Thermal magnetization of the spin-½ transverse-field Ising ferromagnet on the kagome lattice with two types of bond at T = 5

The infinite kagome lattice has sites A, B and C in each cell (x,y). With a bare letter meaning cell 0, the bonds of type 1 are the translates of A–B, A–C and B–C; those of type 2 are the translates of A–B(−1,0), A–C(0,−1) and B–C(1,−1). Each site has Pauli matrices X, Y, Z, and H is the sum of −XᵢXⱼ over bonds of type 1, −(1/4) XᵢXⱼ over bonds of type 2 and −(1/2) Zᵢ over sites. Bound ⟨Z₁⟩, where spin 1 is on A, in any equilibrium state at temperature T = 5 that has all of H's symmetries.

Bounds are rounded outwards (lower ones down, upper ones up), unless marked "about". Gaps come from the printed numbers.

In equilibrium no local operator a can lower the free energy, which gives the energy–entropy balance ⟨a†[H,a]⟩/T ≥ ⟨a†a⟩ ln(⟨a†a⟩/⟨aa†⟩). The right side is convex, and so at least its tangent (1 + t)⟨a†a⟩ − c⟨aa†⟩ whenever c ≥ eᵗ.

Number the nearby sites 2 = B, 3 = C, 4 = B(−1,0), 5 = C(0,−1), 6 = A(1,0), 7 = C(1,−1). Then [H, X₁] = −iY₁ and [H, Z₁] = 2iY₁X₂ + 2iY₁X₃ + (1/2)iY₁X₄ + (1/2)iY₁X₅, and so on. Symmetry, with complex conjugation, reduces the averages needed below to m₁ = ⟨Z₁⟩, m₂ = ⟨X₁X₂⟩ and m₃ = ⟨X₁X₄⟩. Each inequality is scaled to whole numbers.

For a lower bound:
a = X₁X₂ has ⟨a†a⟩ = 1, ⟨aa†⟩ = 1 and ⟨a†[H,a]⟩ = 2m₁, and with t = 0, c = 1 gives m₁ ≥ 0.
So m₁ ≥ 0.

For an upper bound:
a = X₂ − iY₂ has ⟨a†a⟩ = 2 + 2m₁, ⟨aa†⟩ = 2 − 2m₁ and ⟨a†[H,a]⟩ = 2 + 2m₁ + 4m₂ + m₃, and with t = 1/2, c = 5/3 gives 11 − 89m₁ + 12m₂ + 3m₃ ≥ 0.
As no m exceeds 1 in size, m₁ ≤ 26/89, about 0.292.

Imposing this for every a on k connected sites, at 12 equally spaced t up to ±0.6875, with stationarity and positive density matrices on k + 1 sites, is a semidefinite program. Gaps are relative to the last interval's midpoint, 0.0965.
k | shapes of k sites | unknown averages | m₁ ≥ | m₁ ≤ | gap | time
1 | 1 | 7 | 0.048 | 0.184 | 141% | 0.08 s
2 | 2 | 33 | 0.076 | 0.126 | 52% | 0.3 s
3 | 4 | 262 | 0.088 | 0.105 | 18% | 6 s

At k = 3, the range is [−0.834, 0.419] without the balance inequalities, [0.088, 0.199] with only the negative t, [0.072, 0.105] with only the positive t, and [0.084, 0.108] with four t up to ±0.5625. Leaving out stationarity gives [0.085, 0.110]. At other temperatures, with the t spaced to suit, it is [0.024, 0.026] at T = 20, [0.047, 0.052] at T = 10, [0.143, 0.202] at T = 5/2 and [0.181, 0.293] at T = 5/4.